Free energy of a spin-2 Heisenberg cluster of five sites

Quantum spins a, b, c, d, e of size 2 have H = ΣJ S·S′ = a·b + a·e + c·d + d·e − (a·d + b·c). With ħ and Boltzmann's constant 1, bound F = −T ln Z at T = 4.

Bounds are rounded outwards (lower ones down, upper ones up), and the gaps between them come from the printed numbers.

There are 5⁵ = 3125 states. With X = S(S + 1) = 6, the means mₙ of Hⁿ over them are m₁ = 0, m₂ = ΣJ²XX′/3 = (4×6² + 2×6²)/3 = 72 and, with one triangle, ade, m₃ = (2/3)ΣΠ(JX) − ΣJ³XX′/6 = (2/3)(−216) − 72/6 = −156. Exact integer traces give the next ones as 75696/5, −96876, 24951456/5, −285388572/5.

Adding angular momenta, a·(b + e) ≥ −10, −a·d ≥ −4, −b·c ≥ −4 and d·(c + e) ≥ −10, so H ≥ −28. Likewise a·(b + e) ≤ 8, −a·d ≤ 6, −b·c ≤ 6 and d·(c + e) ≤ 8, so H ≤ 28.

Z/3125 is the mean over the spectrum of φ(x) = exp(−(1/4)x), whose derivatives alternate in sign. A Gauss, Radau or Lobatto rule replaces the spectrum by a few weighted nodes with the same first K moments. It fixes none, one or both of those two ends as nodes, and the others are the roots of an orthogonal polynomial. By Hermite's remainder it overestimates Z if it has a node at −28, and otherwise underestimates it.
K = 2: Radau gives (9/107) φ(−28) + (98/107) φ(18/7) ≈ 92.24 + 0.48, so F ≥ −50.308.
   Radau gives (98/107) φ(−18/7) + (9/107) φ(28) ≈ 1.7419 + 0.0001, so F ≤ −34.408.
K = 3: Lobatto gives 0.049444 φ(−28) + 0.9082 φ(39/178) + 0.04234 φ(28) ≈ 54.222 + 0.860 + 4×10⁻⁵, so F ≥ −48.225.
   Gauss, from the roots of 6x² + 13x − 432, gives 0.43668 φ(−9.6375) + 0.56332 φ(7.4708) ≈ 4.859 + 0.087, so F ≤ −38.583.
K = 4: Radau, from the roots of 4885x² − 17466x − 279591, gives 0.0178568 φ(−28) + 0.5718 φ(−5.986) + 0.4103 φ(9.561) ≈ 19.582 + 2.554 + 0.038, so F ≥ −44.585.
   Radau, from the roots of 5795x² + 40606x − 345111, gives 0.31167 φ(−11.979) + 0.6748 φ(4.972) + 0.01352 φ(28) ≈ 6.227 + 0.195 + 1×10⁻⁵, so F ≤ −39.627.
K = 5: Lobatto, from the roots of 1177385x² + 983530x − 68524989, gives 0.01226 φ(−28) + 0.4538 φ(−8.058) + 0.5270 φ(7.223) + 0.006925 φ(28) ≈ 13.44 + 3.40 + 0.09 + 6×10⁻⁶, so F ≥ −43.506.
   Gauss, from the roots of x³ + 5.4946x² − 198.36x − 239.61, gives 0.129475 φ(−16.5842) + 0.6346 φ(−1.178) + 0.23596 φ(12.27) ≈ 8.181 + 0.852 + 0.011, so F ≤ −40.997.
K = 6: Radau, from the roots of x³ − 2.7027x² − 169.05x + 229.56, gives 0.006334 φ(−28) + 0.22978 φ(−12.410) + 0.6027 φ(1.343) + 0.1612 φ(13.77) ≈ 6.946 + 5.113 + 0.431 + 0.005, so F ≥ −42.291.
   Radau, from the roots of x³ + 11.3530x² − 157.312x − 588.495, gives 0.0897874 φ(−18.2155) + 0.5709 φ(−3.208) + 0.33645 φ(10.07) + 0.0028198 φ(28) ≈ 8.530 + 1.273 + 0.027 + 3×10⁻⁶, so F ≤ −41.330.

Twenty traces took 6 s. Gaps are relative to −T ln 3125 − F, which is 9.60 at the last row's midpoint, and some odd K are skipped.
K | F ≥ | F ≤ | gap
6 | −42.291 | −41.330 | 10%
7 | −42.040 | −41.660 | 4.0%
8 | −41.839 | −41.723 | 1.2%
9 | −41.809 | −41.772 | 0.39%
10 | −41.7883 | −41.7790 | 0.097%
12 | −41.78453 | −41.78401 | 0.0054%
14 | −41.784322 | −41.784301 | 0.00022%
15 | −41.7843160 | −41.7843118 | 4.4×10⁻⁵%
For the lower bound at K = 6, the bond-by-bond floor −32 gives −42.749, and the floor −27.12 from a certified diagonalization gives −42.204.

The susceptibility has χT = tr M²e^(−H/T)/Z, with M = ΣSᶻ. The same rules bound that trace, on the spectrum weighted by M², and it is divided by the opposite bound on Z. The mean of M² over all states is ΣX/3 = 10, that of M²H is (2/9)ΣJXX′ = 16, and higher powers of H give 600, 5768/5, 503912/5, −215352/5. With K = 12:
T | F ≥ | F ≤ | χT ≥ | χT ≤
16 | −131.100 | −131.099 | 8.802 | 8.803
8 | −69.204 | −69.203 | 7.395 | 7.396
4 | −41.785 | −41.784 | 5.050 | 5.052
2 | −32.04 | −31.95 | 3.07 | 3.39
1 | −29.37 | −28.56 | 0.90 | 6.38